17 free fermions in a polyomino of 14 squares

· · · A ·
B C D E ·
F G H I ·
J K L M N

A to N are unit squares. Spinless fermions fill the lowest 17 levels λₙ of the continuum −∇² in their union, which has hard walls. Bound each level and the total energy. What would spin change?

Bounds are rounded outwards (lower ones down, upper ones up). Gaps and percentages come from the printed bounds.

With area 14, the Li–Yau bound on the sum is 2π×17²/14 ≥ 129.7. Cutting the region into rectangles, and freeing each side that isn't entirely wall, lowers every level. A rectangle's levels are π² times the sum of (half-waves/length)² along x and y:

piece | size | hard on | levels/π²
AEI | 1×3 | right, top | (1/2)² + (1/6)² = 5/18; (1/2)² + (1/2)² = 1/2; (1/2)² + (5/6)² = 17/18; (1/2)² + (7/6)² = 29/18; too high: (3/2)² + (1/6)² = 41/18
BCDFGHJKL | 3×3 | left, bottom, top | (1/6)² + (1/3)² = 5/36; (1/2)² + (1/3)² = 13/36; (1/6)² + (2/3)² = 17/36; (1/2)² + (2/3)² = 25/36; (5/6)² + (1/3)² = 29/36; (1/6)² + 1 = 37/36; (5/6)² + (2/3)² = 41/36; (1/2)² + 1 = 5/4; (7/6)² + (1/3)² = 53/36; (5/6)² + 1 = 61/36; (1/6)² + (4/3)² = 65/36; (7/6)² + (2/3)² = 65/36; too high: (1/2)² + (4/3)² = 73/36
MN | 2×1 | right, bottom | (1/4)² + (1/2)² = 5/16; (3/4)² + (1/2)² = 13/16; too high: (5/4)² + (1/2)² = 29/16

Hard partitions raise every level:

piece | size | levels/π²
A, N | 1×1 | 1 + 1 = 2; too high: 1 + 2² = 5
BCDEFGHIJKLM | 4×3 | (1/4)² + (1/3)² = 25/144; (1/2)² + (1/3)² = 13/36; (1/4)² + (2/3)² = 73/144; (3/4)² + (1/3)² = 97/144; (1/2)² + (2/3)² = 25/36; (3/4)² + (2/3)² = 145/144; (1/4)² + 1 = 17/16; 1 + (1/3)² = 10/9; (1/2)² + 1 = 5/4; 1 + (2/3)² = 13/9; (3/4)² + 1 = 25/16; (5/4)² + (1/3)² = 241/144; (1/4)² + (4/3)² = 265/144; 1 + 1 = 2; (5/4)² + (2/3)² = 289/144; too high: (1/2)² + (4/3)² = 73/36

Crouzeix–Raviart levels μₙ on triangles of diameter at most h give 1/λₙ ≤ 1/μₙ + (0.1893h)² (Liu). This proves λ₁₉ ≥ 22.1, which lets the Lehmann–Goerisch method turn 18 piecewise polynomial Ritz functions into lower bounds. Level by level, there are four lower bounds and two upper ones:

n | ≥ cut | ≥ enclosing 5×4 box | ≥ Liu | ≥ Lehmann | ≤ Ritz | ≤ partitioned
1 | 1.37 | 1.01 | 1.69 | 1.69465 | 1.69466 | 1.72
2 | 2.74 | 2.19 | 3.47 | 3.49233 | 3.49234 | 3.57
3 | 3.08 | 2.86 | 4.89 | 4.91951 | 4.91952 | 5.01
4 | 3.56 | 4.04 | 6.42 | 6.47009 | 6.47010 | 6.65
5 | 4.66 | 4.16 | 6.51 | 6.56788 | 6.56790 | 6.86
6 | 4.93 | 5.94 | 9.19 | 9.30037 | 9.30040 | 9.94
7 | 6.85 | 6.02 | 9.84 | 9.95687 | 9.95693 | 10.49
8 | 7.95 | 6.93 | 10.57 | 10.67308 | 10.67313 | 10.97
9 | 8.01 | 7.13 | 11.49 | 11.62398 | 11.62404 | 12.34
10 | 9.32 | 8.78 | 12.51 | 12.68576 | 12.68582 | 14.26
11 | 10.14 | 9.10 | 13.46 | 13.64156 | 13.64164 | 15.43
12 | 11.24 | 10.26 | 15.08 | 15.30664 | 15.30678 | 16.52
13 | 12.33 | 10.48 | 15.79 | 16.03384 | 16.03405 | 18.17
14 | 14.53 | 11.44 | 16.59 | 16.82192 | 16.82239 | 19.74
15 | 15.90 | 11.86 | 17.95 | 18.19054 | 18.19209 | 19.74
16 | 16.72 | 12.33 | 19.35 | 19.73112 | 19.73291 | 19.74
17 | 17.82 | 13.42 | 19.37 | 19.73915 | 19.73922 | 19.81

Below, bracketing sums the cut and partitioned columns, and the finer Liu row and the last row sum theirs. The other rows are separate runs. Rows with a polynomial degree use Lehmann–Goerisch and Ritz, on meshes that are plain or graded towards the re-entrant corners. Liu's totals are compared with the last upper bound.

method | size | total ≥ | total ≤ | gap/upper | time
bracketing | 3 and 3 pieces | 151 | 211 | 28% | –
Liu, h = 0.50 | 318 edges | 163.0 | – | 17% | 60 ms
Liu, h = 0.13 | 5304 edges | 194.1 | – | 1.4% | 0.9 s
degree 2 | 95 functions | no bound, as Ritz value 18 is 23.44 | 209.4 | – | 9 ms
degree 3 | 226 functions | 192.5 | 197.8 | 2.7% | 30 ms
degree 3, graded | 430 functions | 193.9 | 197.5 | 1.8% | 50 ms
degree 5, graded | 1816 functions | 196.8492 | 196.8540 | 0.0024% | 0.2 s

With spin ½, the 17 particles can share orbitals.

up, down | lower | upper | share of the polarized energy
16, 1 | 178.80 | 178.81 | 91%
15, 2 | 162.56 | 162.57 | 83%
14, 3 | 149.29 | 149.30 | 76%
13, 4 | 138.94 | 138.95 | 71%
12, 5 | 129.47 | 129.48 | 66%
11, 6 | 123.47 | 123.48 | 63%
10, 7 | 119.78 | 119.79 | 61%
9, 8 | 117.77 | 117.78 | 60%